Ising model on the checkerboard lattice, with J₁, J₂, J₃, W₁, W₂ and h

The infinite checkerboard lattice consists of the integer points (x, y) with x + y odd, with metric R² = x² + y². Only symmetries that also keep the grid of points with x and y both even count. Each site has a spin σ = ±1, and H = Σ J σᵢσⱼ + Σ W σᵢσⱼσₖ − Σ h σᵢ, counting each pair once, with couplings labelled by symmetry class. W₁ acts on every image of the right triangle (−1,0), (1,0), (0,1) (2 per site). W₂ acts on every image of the right triangle (1,0), (0,1), (2,1) (2 per site).

class | R² | example | pairs per site
1 | 2 | (1,0) to (0,1) | 2
2 | 4 | (−1,0) to (1,0) | 1
3 | 8 | (−1,0) to (1,2) | 2

Bound the ground-state energy per site, E₀, for (J₁, J₂, J₃, W₁, W₂, h) = (20, 9, 12, −1, 6, 140), (10, 2, 5, 3, 1, 58), (12, 11, 10, 4, 1, 138), (8, 6, 1, 3, 3, 49) and (3, 1, 1, −1, 1, 2).

With spatial averages M = ⟨σ⟩, C = ⟨σᵢσⱼ⟩ and T = ⟨σᵢσⱼσₖ⟩, the energy per site is E = 2J₁C₁ + J₂C₂ + 2J₃C₃ + 2W₁T₁ + 2W₂T₂ − hM. An inequality that holds in every state of a small cluster can be averaged over all the cluster's symmetry images. That makes it a linear constraint on these moments in any configuration, periodic or not. Below, a, b, c, … are the values on a cluster's sites, in order, and brackets give the classes of their pairs. Each step adds a constraint that the last optimum violates, and minimizes E again. The steps were picked from a wider search, with the final certificate known.

For (20, 9, 12, −1, 6, 140), E = −140M + 40C₁ + 9C₂ + 24C₃ − 2T₁ + 12T₂. Term by term, E ≥ −227 at the moments (M, C₁, C₂, C₃, T₁, T₂) = (1, −1, −1, −1, 1, −1).
On the pair a (1,0), b (0,1) [in class 1], L₁ = ⟨(1−a)(1−b)⟩ = 1 − 2M + C₁ ≥ 0. It was −2 at the last optimum; now linear programming gives E ≥ −147 at (1, 1, −1, −1, 1, −1).
On (−1,0), (1,2) [in class 3], L₂ = ⟨(1−a)(1−b)⟩ = 1 − 2M + C₃ ≥ 0. It was −2; now E ≥ −99 at (1, 1, −1, 1, 1, −1).
On (−1,0), (1,0) [in class 2], L₃ = ⟨(1−a)(1−b)⟩ = 1 − 2M + C₂ ≥ 0. It was −2; now E ≥ −87 at (0, −1, −1, −1, 1, −1).
On the straight row a (0,−1), b (1,0), c (2,1) [ab, bc in class 1; ac in 3], ⟨(a+b+c)²⟩ = 3 + 4C₁ + 2C₃ ≥ 1, as the sum is odd, so L₄ = 1 + 2C₁ + C₃ ≥ 0. It was −2; now E ≥ −85 at (1/3, −1/3, −1/3, −1/3, 1, −1).
On (−1,0), (1,0), (0,1) [ac, bc in 1; ab in 2; abc in T₁], L₅ = ⟨(1−a)(1−b)(1−c)⟩ = 1 − 3M + 2C₁ + C₂ − T₁ ≥ 0. It was −2; now E ≥ −81 at (1, 1, 1, 1, 1, −1).
On (1,0), (0,1), (2,1), add these lines, whose means follow the arrows:
  −(b + c) → −2M
  −(ab + ac) → −2C₁
  2abc → 2T₂
Over 2³ states the least sum is −2, so L₆ = 1 − M − C₁ + T₂ ≥ 0. It was −2, but (1/3, −1/3, −1/3, −1/3, −1, −1) still reaches −81.
On the square a (0,−1), b (−1,0), c (1,0), d (0,1) [ab, ac, bd, cd in 1; ad, bc in 2], ⟨(a+b+c+d−1)²⟩ = 5 − 8M + 8C₁ + 4C₂ ≥ 1, so L₇ = 1 − 2M + 2C₁ + C₂ ≥ 0. It was −2/3; now E ≥ −229/3 at (1/3, −1/3, 1/3, −1/3, −1/3, −1).
On the square a (1,0), b (0,1), c (2,1), d (1,2), add:
  ab + ac + bd + cd → 4C₁
  2(abc + abd + acd + bcd) → 8T₂
Over 2⁴ states the least sum is −4, so L₈ = 1 + C₁ + 2T₂ ≥ 0. It was −4/3; now E ≥ −75 at (1/2, 0, 0, 0, −1/2, −1/2).
On the centred square a (0,−1), b (2,−1), c (1,0), d (0,1), e (2,1), add:
  −(a + b + d + e) → −4M
  −(ac + bc + cd + ce) → −4C₁
  2(ae + bd) → 4C₃
  2(acd + bce) → 4T₁
  2(abc + cde) → 4T₂
Over 2⁵ states the least sum is −4, so L₉ = 1 − M − C₁ + C₃ + T₁ + T₂ ≥ 0. It was −1/2; now E ≥ −143/2 at (1/2, 0, 1/2, 0, 0, −1/2).
The certificate is E + 143/2 = (269/8)L₁ + 17L₂ + 9L₅ + (19/4)L₆ + (1/8)L₈ + 7L₉, in which no term is negative. From above, a search of periodic cells suggests σ = −1 only at (0,−1), (3,0), (0,1), (1,4), with periods (4,4), (4,−4) (16-site 2√2×2√2 cell). Per cell 16 of 32, 4 of 16 and 16 of 32 pairs are antiparallel, which matches the optimum, so E₀ = −143/2.
Relative to the ordering energy (a uniformly random configuration’s energy minus this one’s), 143/2, the gap went 217%, 106%, 38%, 22%, 19%, 13%, 13%, 6.8%, 4.9%, 0, and dropping one constraint reopens it to 47% (L₁), 47% (L₂), 9.1% (L₅), 13% (L₆), 0.23% (L₈) or 4.9% (L₉). For general couplings the multipliers are (4J₁ − 7J₂ − 12J₃ + 12W₁ − 2W₂ + 3h)/8 on L₁, 2J₃ − J₂ − 2W₁ on L₂, J₂ on L₅, (2W₂ + h − 4J₁ − J₂ − 4J₃ − 4W₁)/4 on L₆, (4J₁ − 3J₂ + 4J₃ − 4W₁ + 6W₂ − h)/8 on L₈ and J₂ + 2W₁ on L₉. Varying h alone, the proof holds for 121 ≤ h ≤ 141. Below 121 the structure is beaten by σ = −1 only where y ≡ 0 mod 3 (6-site cell), with moments (1/3, −1/3, 1/3, −1/3, −1/3, −1/3). Above 141 it is beaten by σ = −1 only where 2x − y ≡ 0 mod 5 (10-site √5×√5 cell), with moments (3/5, 1/5, 1/5, 1/5, −1/5, −1/5).

For (10, 2, 5, 3, 1, 58), E = −58M + 20C₁ + 2C₂ + 10C₃ + 6T₁ + 2T₂. With L₁ to L₉, E ≥ −34 at (1/2, 0, 0, 0, −1, 1/2).
On (−1,0), (1,0), (0,1) [ab in class 2; abc in T₁], ⟨(1−a)(1+b)(1−c) + (1+a)(1−b)(1−c)⟩ = 2 − 2M − 2C₂ + 2T₁, so L₁₀ = 1 − M − C₂ + T₁ ≥ 0. It was −1/2; now E ≥ −32 at (1/2, 0, 0, 0, −1/2, 0).
The certificate is E + 32 = 12L₁ + 8L₂ + L₃ + 5L₇ + 2L₉ + 4L₁₀. Take σ = −1 only at (3,0), (−2,1), (0,1), (3,2), with periods (4,4), (4,−4) (16-site 2√2×2√2 cell). Per cell 16 of 32, 8 of 16 and 16 of 32 pairs are antiparallel, which matches the optimum, so E₀ = −32.
Relative to the ordering energy, 32, the gap went 6.3%, 0, and dropping one constraint reopens it to 25% (L₂), 6.3% (L₃), 10% (L₇), 3.1% (L₉) or 6.3% (L₁₀). Dropping just L₁ costs nothing. For general couplings the multipliers are (8W₂ + h − 2J₂ − 4J₃ − 6W₁)/2 on L₁, 2J₃ − 2W₂ on L₂, (2J₂ + 2W₁ + h − 4J₁ − 4J₃ − 4W₂)/4 on L₃, (4J₁ + 2J₂ + 4J₃ + 6W₁ − 4W₂ − h)/4 on L₇, 2W₂ on L₉ and 2W₁ − 2W₂ on L₁₀. Varying h alone, the proof holds for 54 ≤ h ≤ 78. Below 54 the structure is beaten by σ = −1 only where y ≡ 0 mod 3 (6-site cell), with moments (1/3, −1/3, 1/3, −1/3, −1/3, −1/3). Above 78 it is beaten by σ = −1 only where 2x − y ≡ 0 mod 5 (10-site √5×√5 cell), with moments (3/5, 1/5, 1/5, 1/5, −1/5, −1/5).

For (12, 11, 10, 4, 1, 138), E = −138M + 24C₁ + 11C₂ + 20C₃ + 8T₁ + 2T₂. With L₁ to L₁₀, E ≥ −369/5 at (3/5, 1/5, 1/5, 1/5, −1/5, −1/5).
The certificate is E + 369/5 = 26L₁ + (98/5)L₂ + (93/5)L₃ + (8/5)L₆ + (2/5)L₉ + (38/5)L₁₀. Take σ = −1 only where 2x − y ≡ 0 mod 5 (10-site √5×√5 cell). Per cell 8 of 20, 4 of 10 and 8 of 20 pairs are antiparallel, which matches the optimum, so E₀ = −369/5.
Relative to the ordering energy, 369/5, dropping one constraint reopens the gap to 53% (L₂), 50% (L₃), 4.3% (L₆), 0.27% (L₉) or 21% (L₁₀). Dropping just L₁ costs nothing. As M = 3/5 − (1/5)L₂ − (1/5)L₃ − (1/5)L₆ + (1/5)L₉ − (1/5)L₁₀, any configuration within ε of E₀ has 3/5 − (1/8)ε ≤ M ≤ 3/5 + (1/2)ε.

For (8, 6, 1, 3, 3, 49), E = −49M + 16C₁ + 6C₂ + 2C₃ + 6T₁ + 6T₂. With L₁ to L₁₀, E ≥ −59/2 at (1/2, 0, 0, 1/2, −1/2, −1/2).
The certificate is E + 59/2 = (23/2)L₁ + (31/4)L₃ + (9/4)L₇ + 2L₈ + 2L₉ + 4L₁₀. Take σ = −1 only where 3x + y ≡ 1 mod 8 (8-site cell). Per cell 8 of 16, 4 of 8 and 4 of 16 pairs are antiparallel, which matches the optimum, so E₀ = −59/2.
Relative to the ordering energy, 59/2, dropping one constraint reopens the gap to 25% (L₃), 5.1% (L₇), 3.4% (L₉) or 6.8% (L₁₀). Dropping just L₁ or L₈ costs nothing. The simpler choice of σ = −1 only at (0,1), with periods (2,2), (2,−2) (4-site √2×√2 cell) has moments (1/2, 0, 0, 1, −1/2, −1/2), so the certificate's nonzero term is L₉ = 1/2, and it lies 2·(1/2) = 1 above the lower bound.

For (3, 1, 1, −1, 1, 2), E = −2M + 6C₁ + C₂ + 2C₃ − 2T₁ + 2T₂. With L₁ to L₁₀, E ≥ −16/3 at (−1/3, 0, −1, −1, 1, −1/2).
On the square a (0,−1), b (−1,0), c (1,0), d (0,1), add:
  −(a + b + c + d) → −4M
  2(ab + ac + bd + cd) → 8C₁
  2(ad + bc) → 4C₂
  −3(abc + abd + acd + bcd) → −12T₁
Over 2⁴ states the least sum is −4, so L₁₁ = 1 − M + 2C₁ + C₂ − 3T₁ ≥ 0. It was −8/3; now E ≥ −27/7 at (1/7, −1/7, −1/7, −5/7, 1/7, −3/7).
On a (0,−1), b (−1,0), c (1,0), d (0,1), e (2,1), f (1,2), add:
  −(a + b + c + d) → −4M
  2(ac + bd + cd + ce + df) → 10C₁
  2(ae + bf) → 4C₃
  −(abc + abd + acd + bcd) → −4T₁
  2(cef + def) → 4T₂
Over 2⁶ states the least sum is −6, so L₁₂ = 3 − 2M + 5C₁ + 2C₃ − 2T₁ + 2T₂ ≥ 0. It was −4/7, but (0, −1/7, −5/7, −5/7, 0, −3/7) still reaches −27/7.
On the sites of L₉, add:
  a + b + d + e → 4M
  ac + bc + cd + ce → 4C₁
  2(ae + bd) → 4C₃
  2(acd + bce) → 4T₁
  2(abc + cde) → 4T₂
Over 2⁵ states the least sum is −4, so L₁₃ = 1 + M + C₁ + C₃ + T₁ + T₂ ≥ 0. It was −2/7; now E ≥ −11/3 at (0, −1/3, −1/3, −1/3, 0, −1/3).
The certificate is E + 11/3 = (2/3)L₄ + (1/2)L₅ + (1/3)L₈ + (1/2)L₁₁ + (1/3)L₁₂ + (2/3)L₁₃. Take σ = −1 only at (1,−2), (1,0), (0,1), (2,1), (1,2), (1,4), with periods (4,0), (2,6) (12-site cell). Per cell 16 of 24, 8 of 12 and 16 of 24 pairs are antiparallel, which matches the optimum, so E₀ = −11/3.
Relative to the ordering energy, 11/3, the gap went 45%, 5.2%, 5.2%, 0, and dropping one constraint reopens it to 2.3% (L₄), 2.3% (L₈), 36% (L₁₁), 5.2% (L₁₂) or 5.2% (L₁₃). Dropping just L₅ costs nothing. As C₂ = −1/3 − (2/3)L₄ + (1/2)L₅ − (1/3)L₈ + (1/2)L₁₁ − (1/3)L₁₂ + (4/3)L₁₃, any configuration within ε of E₀ has −1/3 − ε ≤ C₂ ≤ −1/3 + 2ε.

The searches whose results were kept took 0.7 s.